Relaxation rate of a facilitated spin chain with additive rates

In equilibrium the sites of an infinite chain independently hold 0 or 1, with probabilities 1/4 and 3/4. Site i is redrawn at a rate equal to the number of the sets {i + 2}, {i − 2, i − 1}, {i − 2, i + 1} and {i − 1, i + 1} that hold only 1's. Bound the generator's gap Δ.

All bounds are rounded outwards (lower ones down, upper ones up). The percentage width comes from the printed bounds.

Minus the generator is H = Σhᵢ, where hᵢ = g(1 − average over site i), and the rate g depends on the context, which is written with a dot for that site. A site with 11 on its right is always mobile, so that string can spread to free any site, and only constants are invariant.

On 2 free sites (in parentheses) between fixed ones, the slowest blocks of H are
00(00,01)01 (and 2 more with this spectrum): [[3,−3], [−1,1]]/4, eigenvalues 0, 1
00(00,01,10,11)10 (and 1 more with this spectrum): [[3,0,−3,0], [0,3,0,−3], [−1,0,4,−3], [0,−1,−1,2]]/4, eigenvalues 0, 1/2, 1, 3/2
00(00,01,10,11)11: [[6,−3,−3,0], [−1,4,0,−3], [−1,0,7,−6], [0,−1,−2,3]]/4, eigenvalues 0, 1, 3/2, 5/2
01(00,01,10,11)01 (and 1 more with this spectrum): [[3,−3,0,0], [−1,4,0,−3], [0,0,6,−6], [0,−1,−2,3]]/4, characteristic polynomial x(16x³ − 64x² + 75x − 24), eigenvalues 0, 0.523, 1.35, 2.13
01(01,10,11)00: [[3,0,−3], [0,3,−3], [−1,−1,2]]/4, eigenvalues 0, 3/4, 5/4
11(00,01,10,11)00: [[3,0,−3,0], [0,9,0,−9], [−1,0,4,−3], [0,−3,−1,4]]/4, characteristic polynomial x(8x³ − 40x² + 53x − 18), eigenvalues 0, 0.527, 1.38, 3.09

On 3 free sites, the slowest blocks of H are
00(000,001,010,011,100,101,110,111)01: [[3,−3,0,0,0,0,0,0], [−1,4,0,0,0,−3,0,0], [0,0,3,−3,0,0,0,0], [0,0,−1,4,0,0,0,−3], [0,0,0,0,3,−3,0,0], [0,−1,0,0,−1,5,0,−3], [0,0,0,0,0,0,6,−6], [0,0,0,−1,0,−1,−2,4]]/4, eigenvalues 0, 0.319, 0.514, 0.620, 1.16, …
10(000,001,010,011,100,101,110,111)01: [[3,−3,0,0,0,0,0,0], [−1,4,0,0,0,−3,0,0], [0,0,6,−3,0,0,−3,0], [0,0,−1,7,0,0,0,−6], [0,0,0,0,3,−3,0,0], [0,−1,0,0,−1,5,0,−3], [0,0,−1,0,0,0,7,−6], [0,0,0,−2,0,−1,−2,5]]/4, characteristic polynomial x(4x − 7)(1024x⁶ − 8448x⁵ + 26752x⁴ − 41472x³ + 32860x² − 12417x + 1728), eigenvalues 0, 0.335, 0.579, 1.14, 1.43, …
11(000,001,010,011,100,101,110,111)00: [[3,0,0,0,−3,0,0,0], [0,9,0,−3,0,−6,0,0], [0,0,9,0,0,0,−9,0], [0,−1,0,13,0,0,0,−12], [−1,0,0,0,4,0,−3,0], [0,−2,0,0,0,11,0,−9], [0,0,−3,0,−1,0,7,−3], [0,0,0,−4,0,−3,−1,8]]/4, eigenvalues 0, 0.344, 0.750, 1.40, 2.04, …

Upper bounds. A test function Σₓe^(ikx)uₓ gives Δ ≤ f/S, its Dirichlet form over its variance, per site. Below, [w] is 1 where the string w occurs and 0 elsewhere. For u = [000000] at k = 0, f sums probability × rate × |change|² over one direction of each move that contributes: 00000(1→0)01 9/65536 × 1/4 × 4; 00000(1→0)11 27/65536 × 1/4 × 1; 10000(1→0)01 27/65536 × 1/4 × 1; 11(1→0)00000 27/65536 × 1/4 × 1. S is the Fourier sum of the covariances at all distances, and both come from unrounded values. The best few distinct bounds from each length of string, with k the best multiple of π/2 or π/3 for each u:
u | mean | covariance at distance 0, 1, … | k | S | f | Δ ≤
[0] | 1/4 | 3/16 | 0 | 3/16 | 117/256 | 39/16
[00] | 1/16 | 15/256, 3/256 | 0 | 21/256 | 9/64 | 12/7
[01] | 3/16 | 39/256, −9/256 | π | 57/256 | 9/16 | 48/19
[000] | 1/64 | 63/4096, 15/4096, 3/4096 | 0 | 99/4096 | 117/4096 | 13/11
[100] | 3/64 | 183/4096, −9/4096, −9/4096 | π/2 | 201/4096 | 459/4096 | 153/67
[0000] | 1/256 | 255/65536, 63/65536, 15/65536, 3/65536 | 0 | 417/65536 | 117/16384 | 156/139
[00000] | 1/1024 | 0.000976, 0.000243, 0.0000601, 0.0000143, … | 0 | 1695/1048576 | 117/65536 | 624/565
[000000] | 1/4096 | 0.000244, 0.0000610, 0.0000152, 3.76×10⁻⁶, … | 0 | 6813/16777216 | 117/262144 | 832/757
Optimizing u on 2, 3, 7, 9 sites (2, 4, 64, 256 parameters, 0.6 s) gives Δ ≤ 1.64, 1.08, 0.761, 0.718 at k = 0.

Lower bounds. Let εₘ be the least nonzero level of m consecutive terms with the worst fixed boundary. Terms more than 2 apart commute, so their products are ≥ 0, and ‖h‖ ≤ 4. Squaring the block and adding its translates, as Knabe did, then gives Δ ≥ (mεₘ − 2² × 4)/(m − 2), which no length below makes positive. More flexibly, a semidefinite program makes Σᵢⱼhᵢhⱼ/(m − |i − j|) − γΣhᵢ/m + Y⊗1 − 1⊗Y ≥ 0 on the block, where Y acts on the excited states of m − 1 terms, within each class of strings that they connect. Over all translates Y cancels and only distant products are missing, so H² ≥ γH and Δ ≥ γ.
m | largest matrix | εₘ ≥ | that boundary | unknowns in Y | γ | seconds
3 | 8 | 0.3185 | 00…01 | 78 | fails (≈ −0.013) | 0.06
4 | 16 | 0.2589 | 00…01 | 410 | 0.127 | 0.2
5 | 32 | 0.2185 | 11…00 | 1834 | 0.132 | 3
6 | 64 | 0.1944 | 11…00 | 7754 | 0.133 | 81
7 | 128 | 0.1792 | 11…00 | – | not run | 0.1
8 | 256 | 0.1691 | 11…00 | – | not run | 0.5

What mattered at m = 5. Each version of that inequality is limited by a worst block state (uncertified), whose products at distance 0, 1, … add up to about the best γ, in units of its energy. With Y = 0 it has 5, 9, 30, 36, 20% of its energy on successive terms, whereas Y forces equal shares.
version | % of its energy in the leading contexts | products by distance | γ
Y = 0 | 11·00: 89, 11·10: 7, 11·11: 2, 10·10: 1, the rest: 1 | 1.191, −0.571, −0.796, 0.038, 0.002 | none
no products beyond distance 2 | 11·00: 90, 01·10: 2, 11·11: 2, 11·10: 1, the rest: 5 | 1.0988, −0.6301, −0.3732 | 0.0955
full | 11·00: 95, 11·10: 1, 11·11: 1, 10·10: 1, the rest: 2 | 1.068, −0.641, −0.317, 0.022, 0.002 | 0.132

So 0.133 ≤ Δ ≤ 0.718, a width of 81% of the upper bound.